Bounds on the lowest ²B₂u and ⁴B₁g levels of H₆³⁺ (2 × 3 ladder, R = 2 bohr)

Three electrons move in the continuum around fixed nuclei: H(1), H(2) and H(3) are one row of a square grid of spacing R, and H(4), H(5) and H(6) lie beside them in that order, where R = 2. In atomic units Ĥ = h₁ + h₂ + h₃ + 1/r₁₂ + 1/r₁₃ + 1/r₂₃, with h = −∇²/2 − 1/r_H(1) − 1/r_H(2) − 1/r_H(3) − 1/r_H(4) − 1/r_H(5) − 1/r_H(6). Energies omit the nuclear repulsion, 7·1/2 + 4·1/2.8284 + 2·1/4 + 2·1/4.4721 ≈ 5.861. The point group is D2h, with H(1) at (−1.00, −2.00, 0) and H(2) at (−1.00, 0, 0) and the others placed by symmetry. In each of the sectors ²B₂u (transforming like y) and ⁴B₁g (transforming like xy), the levels are E₀ ≤ E₁ ≤ …, with each multiplet counted once. Enclose E₀.

Bounds are rounded outwards (lower ones and ρ down, upper ones up). Percentage gaps come from the printed numbers.

The simplest bound unites the centres. With the hydrogen-like g_A = −∇²/2 − 6/r_A, h = (1/6)g_H(1) + (1/6)g_H(2) + (1/6)g_H(3) + (1/6)g_H(4) + (1/6)g_H(5) + (1/6)g_H(6), so dropping the repulsion and filling each g's shells gives at least −40.5 for doublets (1s² 2s) and −27 for quartets (1s 2s 2p). The states of h below −0.787 are counted by the eigenvalues above 1 of its Birman–Schwinger kernel. Expanding that in 1710 Sturmians, with a bound on the rest, shows that eigenvalue number 31 is at most 0.985, so there are only 30: 8×ag + 5×b₂u + 5×b₃u + 3×b₁g + 4×b₁u + 2×b₃g + 2×b₂g + au. Gaussian orbitals |i⟩ approximate those, and b₃u + b₂u + 2×ag + b₃g + b₂g more allow for correlation. Bounds on their residuals prove h ≥ Σ eᵢ|i⟩⟨i| − 0.787(1 − P), where P projects on all 36. These are the main ones used below, with their radius about the centre of charge, their mean inverse distance from each kind of centre (which shows where they sit) and their e:

orbital | √⟨r²⟩ | ⟨1/r_H(1)⟩ | ⟨1/r_H(2)⟩ | e
1ag | 1.55 | 0.47 | 0.81 | −2.9008
1b₂u | 2.21 | 0.58 | 0.48 | −2.4510
1b₃u | 1.89 | 0.45 | 0.79 | −2.3430
2ag | 2.39 | 0.55 | 0.55 | −2.0658
1b₁g | 2.5 | 0.56 | 0.44 | −1.9156
1b₁u | 2.2 | 0.38 | 0.51 | −1.8373
2b₃u | 2.7 | 0.52 | 0.55 | −1.5585
2b₂u | 3.3 | 0.39 | 0.40 | −1.3597

Without repulsion a configuration has its bare energy, the sum of its e. Bazley's projection restores part of the repulsion: by Cauchy–Schwarz, 1/r₁₂ is at least the operator that is (Q r₁₂ Q)⁻¹ on a set Q of orbital pairs and 0 elsewhere. One use of it is to split Ĥ into pairs, as half the sum of hᵢ + hⱼ + 2/rᵢⱼ. Each term is then above −4.646 (³B₂u) as a triplet and −4.798 (¹Ag) as a singlet. That gives (3/4)(−4.646 − 4.798) ≥ −7.083 for doublets, which have on average 3/2 pairs of each kind, and (3/2)(−4.646) ≥ −6.969 for quartets, whose three pairs are all triplets. With the three projected repulsions kept together, a state with an electron outside P is only known to lie above the other two electrons' bound plus that electron's −0.787. That is a ceiling on the bounds, at −5.251 − 0.787 = −6.038 for doublets and −4.985 − 0.787 = −5.772 for quartets. With all pairs in Q, the sectors with the lowest bounds are:

sector | lowest configuration | bare | configurations | E₀ ≥
²B₂u | (1ag)² 1b₂u | −2.9008 − 2.9008 − 2.4510 = −8.2526 | 2056 | −6.908
²B₃u | (1ag)² 1b₃u | −2.9008 − 2.9008 − 2.3430 = −8.1446 | 2056 | −6.728
²Ag | (1ag)² 2ag | −2.9008 − 2.9008 − 2.0658 = −7.8674 | 2144 | −6.617
²B₁g | (1ag)² 1b₁g | −2.9008 − 2.9008 − 1.9156 = −7.7172 | 1969 | −6.499
²B₁u | (1ag)² 1b₁u | −2.9008 − 2.9008 − 1.8373 = −7.6389 | 1906 | −6.298
⁴B₁g | 1ag 1b₂u 1b₃u | −2.9008 − 2.4510 − 2.3430 = −7.6948 | 932 | −6.552
⁴B₂u | 1ag 1b₂u 2ag | −2.9008 − 2.4510 − 2.0658 = −7.4176 | 923 | −6.348
⁴B₃u | 1ag 1b₃u 2ag | −2.9008 − 2.3430 − 2.0658 = −7.3096 | 923 | −6.220
⁴B₃g | 1ag 1b₂u 1b₁u | −2.9008 − 2.4510 − 1.8373 = −7.1891 | 862 | −6.080
⁴B₂g | 1ag 1b₃u 1b₁u | −2.9008 − 2.3430 − 1.8373 = −7.0811 | 862 | −5.911

The next bare energies in ²B₂u are 1ag 1b₂u 2ag at −7.4176, (1ag)² 2b₂u at −7.1613 and 1ag 1b₃u 1b₁g at −7.1594. The next bare energies in ⁴B₁g are 1ag 1b₂u 2b₃u at −6.9103, 1ag 2ag 1b₁g at −6.8822 and 1b₂u 1b₃u 2ag at −6.8598. With Q limited to pairs of the lowest orbitals (52 s in all), the ceiling and the first two levels' bounds are:

orbitals | ²B₂u ceiling | E₀ ≥ | E₁ ≥ | ⁴B₁g ceiling | E₀ ≥ | E₁ ≥
2 | −6.081 | −7.160 | −7.160 | −6.031 | −7.352 | −6.883
3 | −6.072 | −7.075 | −6.974 | −5.796 | −6.883 | −6.609
4 | −6.062 | −6.959 | −6.777 | −5.785 | −6.603 | −6.556
6 | −6.059 | −6.947 | −6.631 | −5.782 | −6.588 | −6.554
9 | −6.051 | −6.937 | −6.624 | −5.781 | −6.574 | −6.219
13 | −6.048 | −6.924 | −6.430 | −5.775 | −6.564 | −6.013
30 | −6.043 | −6.914 | −6.171 | −5.773 | −6.556 | −5.845
33 | −6.039 | −6.909 | −6.162 | −5.772 | −6.554 | −5.840
36 | −6.038 | −6.908 | −6.160 | −5.772 | −6.552 | −5.839

For a normalized ψ of K symmetrized correlated Gaussians, λ = ⟨Ĥ⟩ is an upper bound and r = (Ĥ − λ)ψ is the residual. If λ < ρ ≤ E₁, then (Ĥ − E₀)(Ĥ − ρ) ≥ 0, which gives Temple's E₀ ≥ λ − ‖r‖²/(ρ − λ). Even with half its kinetic energy, h is certified to stay above −3.6. So with T the electrons' kinetic energy and any s > 0, Ĥ + c ≥ (T + s)/2 for c = 10.8 + s/2. Dividing the product by Ĥ + c discounts the residual's short wavelengths, and gives the weighted bound E₀ ≥ λ − μ(ρ + c)/(ρ − λ) for a certified μ ≥ 2⟨r|(T + s)⁻¹|r⟩. Both norms are rounded up far enough to cover the rounding of λ.

²B₂u has ρ = −6.16, s = 2 and c = 11.8:

K | λ | ‖r‖² | μ | Temple's bound | weighted bound | seconds
1 | −6.617 | 1.48 | 0.320 | −9.86 | −10.567 | 0.2
2 | −6.706 | 1.44 | 0.226 | −9.35 | −9.041 | 0.4
4 | −6.796 | 1.12 | 0.116 | −8.56 | −7.825 | 0.9
8 | −6.836 | 0.893 | 0.0562 | −8.16 | −7.305 | 2.8
16 | −6.856 | 0.644 | 0.0293 | −7.782 | −7.094 | 7.0
32 | −6.8659 | 0.434 | 0.0128 | −7.481 | −6.9682 | 22
64 | −6.8703 | 0.280 | 0.00477 | −7.265 | −6.9082 | 74

In the last row ρ − λ = 0.7103, so the weighted bound subtracts 0.00477·5.64/0.7103 ≤ 0.0379.

⁴B₁g has ρ = −5.839, s = 2 and c = 11.8:

K | λ | ‖r‖² | μ | Temple's bound | weighted bound | seconds
1 | −6.300 | 1.46 | 0.282 | −9.47 | −9.947 | 0.2
2 | −6.393 | 1.40 | 0.187 | −8.93 | −8.406 | 0.4
4 | −6.462 | 1.20 | 0.106 | −8.39 | −7.477 | 0.9
8 | −6.501 | 0.878 | 0.0489 | −7.83 | −6.942 | 2.5
16 | −6.518 | 0.626 | 0.0237 | −7.440 | −6.727 | 7.3
32 | −6.5276 | 0.380 | 0.00819 | −7.080 | −6.5985 | 22
64 | −6.5304 | 0.239 | 0.00275 | −6.877 | −6.5542 | 80

In the last row ρ − λ = 0.6914, so the weighted bound subtracts 0.00275·5.961/0.6914 ≤ 0.0238.

Here are the lower bounds together. In brackets is each one's gap to the best upper bound, relative to the ionization energy (the ion's ground energy, from a separate trial function, less this level's upper bound: −5.233 + 6.870 = 1.637 for ²B₂u) and the mean electron repulsion (1.086 for ⁴B₁g).

method | ²B₂u | ⁴B₁g
united centres | −40.5 (2054%) | −27 (1885%)
bare | −8.2526 (84%) | −7.6948 (107%)
pairs | −7.083 (13%) | −6.969 (40%)
Bazley, 36 orbitals | −6.908 (2.3%) | −6.552 (2.0%)
Temple | −7.265 (24%) | −6.877 (32%)
weighted | −6.9082 (2.3%) | −6.5542 (2.2%)
E₀ ∈ | [−6.908, −6.8703] | [−6.552, −6.5304]

⁴B₁g − ²B₂u is in [0.3183, 0.3776], and the first row whose bound on ⁴B₁g proves that order is "Bazley, 36 orbitals". Adding at least 5.861 for the centres puts ²B₂u above −1.047, at least 0.453 above separated ground-state H + H + H + H⁺ + H⁺ + H⁺ (−1/2 − 1/2 − 1/2 = −1.5). Adding at least 5.861 for the centres puts ⁴B₁g above −0.691, at least 0.809 above separated ground-state H + H + H + H⁺ + H⁺ + H⁺. The lowest doublet is ²B₂u, as the same methods give ²B₃u ≥ −6.728, ²Ag ≥ −6.617, ²B₁g ≥ −6.499 and at least −6.298 in every other sector. The lowest quartet is ⁴B₁g, as the same methods give ⁴B₂u ≥ −6.348, ⁴B₃u ≥ −6.220, ⁴B₃g ≥ −6.080 and at least −5.911 in every other sector. The last trial functions have these means, which are not bounds (Σ runs over the electrons or their pairs, and equivalent centres are averaged):

state | kinetic energy | r₁₂ | Σ1/rᵢⱼ | Σ1/r_H(1) | Σ1/r_H(2)
²B₂u | 1.819 | 2.93 | 1.240 | 1.537 | 1.890
⁴B₁g | 2.202 | 3.11 | 1.086 | 1.512 | 1.886